Choosing moments to bound the energy of a seven-site cluster with 12 bonds in the Hubbard model

The seven sites have one orbital each, and the 12 bonds are 1–2–…–7, 1–6, 2–4, 2–6, 2–7, 4–6 and 4–7. The Hamiltonian is H = −t Σ hᵢⱼ + Σ εᵢnᵢ + U Σ nᵢ↑nᵢ↓, where hᵢⱼ = Σσ (c†ᵢσ cⱼσ + h.c.) hops along a bond. Here t = 1 and U = 2, so energies are in units of t. The site energy εᵢ is 3 on sites 1, 3 and 5, and 0 elsewhere.

E₀ is the lowest energy of this finite lattice model with eight electrons. Which of nine families of constraints raise a lower bound on it most?

Bounds are rounded outwards (lower ones down, upper ones up). Unless stated otherwise, gaps and percentages come from the printed numbers.

The one-electron levels are −3.480, 0.586 (twice), 0.681, 3.414 (twice) and 3.799, so eight free electrons close a shell below a gap of 2.733, at a total of −3.25. With the interaction, the best determinant found gives E₀ ≤ 2.72007, and a Lanczos vector of spin 0 over 1225 determinants gives E₀ ≤ 2.52159. Their difference, 0.19848, serves as the correlation energy.

A ground state makes the matrix ⟨A†B⟩ positive semidefinite for A, B in any list of operators, and has ⟨A†(Σnᵢ − 8)⟩ = 0, so the least ⟨H⟩ under these conditions is a lower bound. The first list has 1, cᵢσ, nᵢ, nᵢ↑nᵢ↓, cᵢ↑cᵢ↓, the spins Sᵢ and their adjoints. Averaging over spin rotations and the six permutations of the sites that preserve H leaves 46 unknown moments, and the bound is 1.35822. No state has the optimal moments found. They make site 1 empty, single and double with probabilities p₀ = 0.064, p₁ = 0.936 and p₂ = 0.000, for which Cauchy–Schwarz limits √(⟨h₁₂⟩² + ⟨h₁₆⟩²) to √(8p₁)(√p₀ + √p₂) = 0.69, yet they have √(1.191² + 1.191²) = 1.68.

At site 7 the equations of motion are
  [c₇↑, H] = −c₂↑ − c₄↑ − c₆↑ + 2n₇↓c₇↑,
  [n₇↓c₇↑, H] = 2n₇↓c₇↑ − (n₇↓c₂↑ − S⁻₇c₂↓ + c†₂↓c₇↑c₇↓) − (n₇↓c₄↑ − S⁻₇c₄↓ + c†₄↓c₇↑c₇↓) − (n₇↓c₆↑ − S⁻₇c₆↓ + c†₆↓c₇↑c₇↓).
They suggest some of these nine candidates, each taken together with adjoints, spin-rotated images and i ↔ j:
- Hubbard operators: nᵢ↓cᵢ↑ on the 7 sites
- hops: Σσ c†ᵢσ cⱼσ on the 12 bonds
- singlet pairs: cᵢ↑cⱼ↓ − cᵢ↓cⱼ↑ on the 12 bonds
- spin-dressed electrons: Sᶻᵢcⱼ↑ + S⁻ᵢcⱼ↓ on the 12 bonds
- pair-dressed holes: c†ⱼ↓cᵢ↑cᵢ↓ on the 12 bonds
- spin-dressed Hubbard operators: Sᶻᵢ(nⱼ↓ − ½)cⱼ↑ + S⁻ᵢ(nⱼ↑ − ½)cⱼ↓ on the 12 bonds
- distant spin dressings: Sᶻᵢcₖ↑ + S⁻ᵢcₖ↓ on the 9 pairs i, k two bonds apart
- three-site operators: the spin-½ parts of c†cc, one factor per site, on the 22 connected triples
- stationarity conditions: ⟨[H, A†B]⟩ = 0, true of any eigenstate, for A and B of the form cᵢ↑ or nᵢ↓cᵢ↑

Each round tries every candidate left. The table gives the share of the remaining gap that it closes, and the best is kept. A row ends when its family is kept. We stop after four rounds. Figures for sets whose bounds aren't printed use unrounded values.

candidate | round 1 | round 2 | round 3 | round 4
Hubbard operators | 90%
hops | 26% | 0% | 15% | 9%
singlet pairs | 23% | 0% | 11% | 11%
spin-dressed electrons | 0% | 65% | 85%
pair-dressed holes | 44% | 13% | 64% | 54%
spin-dressed Hubbard operators | 0% | 38% | 25% | 51%
distant spin dressings | 0% | 33% | 61% | 47%
three-site operators | 17% | 82%
stationarity conditions | 0% | 6% | 17% | 5%

round | added | moments | largest block | seconds for the kept set | E₀ ≥ | gap/correlation energy
1 | Hubbard operators | 62 | 10 | 0.04 | 2.40108 | 61%
2 | three-site operators | 808 | 76 | 4.4 | 2.49934 | 11%
3 | spin-dressed electrons | 935 | 89 | 8.6 | 2.51823 | 1.7%
4 | pair-dressed holes | 991 | 102 | 9.6 | 2.52005 | 0.78%

The spin-dressed electrons work together with the Hubbard operators: they raise the bound by under 0.001 in round 1, but by 0.078 in round 2. Once the three-site operators are in, the gain from spin-dressed electrons falls from 0.078 to 0.01889. Leaving one family out of the final set multiplies its gap by 106 (Hubbard operators), 19 (three-site operators), 5.3 (spin-dressed electrons) and 2.2 (pair-dressed holes).

Here are some uncertified moments of the optima found, beside the symmetry-averaged trial state's. Some spin correlations are left out.

moment | round 1 | round 2 | round 4 | trial state
⟨n₁⟩ | 0.612 | 0.593 | 0.584 | 0.584
⟨n₂⟩ | 1.453 | 1.468 | 1.474 | 1.474
⟨n₇⟩ | 1.803 | 1.818 | 1.827 | 1.827
⟨n₁↑n₁↓⟩ | 0.040 | 0.046 | 0.048 | 0.048
⟨n₂↑n₂↓⟩ | 0.482 | 0.505 | 0.514 | 0.515
⟨n₇↑n₇↓⟩ | 0.805 | 0.820 | 0.830 | 0.831
⟨h₁₂⟩ | 1.077 | 1.076 | 1.079 | 1.080
⟨h₂₄⟩ | 0.148 | 0.138 | 0.133 | 0.132
⟨h₂₇⟩ | 0.314 | 0.304 | 0.300 | 0.299
⟨S₁·S₂⟩ | – | – | −0.147 | −0.147
⟨S₂·S₄⟩ | – | – | 0.015 | 0.015
⟨S₂·S₇⟩ | – | – | −0.002 | −0.002

With the multipliers checked in interval arithmetic, the families kept give 2.52005 ≤ E₀ ≤ 2.52159. For other values of U, here is the bracket with the first list and Hubbard operators, and the share of it that one more family closes.

U | −8 | −2 | 1 | 4 | 8 | 16
E₀ ≤ | −33.034 | −10.149 | −0.188 | 6.815 | 12.442 | 21.145
E₀ ≥ | −33.049 | −10.164 | −0.210 | 6.282 | 11.534 | 20.184
hops | 0% | 0% | 0% | 0% | 0% | 0%
singlet pairs | 0% | 0% | 0% | 0% | 0% | 0%
spin-dressed electrons | 58% | 63% | 64% | 63% | 65% | 71%
pair-dressed holes | 62% | 39% | 20% | 5% | 3% | 2%
spin-dressed Hubbard operators | 51% | 41% | 39% | 28% | 25% | 37%
distant spin dressings | 30% | 30% | 33% | 31% | 27% | 18%
three-site operators | 79% | 93% | 95% | 39% | 17% | 9%
stationarity conditions | 4% | 4% | 5% | 6% | 5% | 3%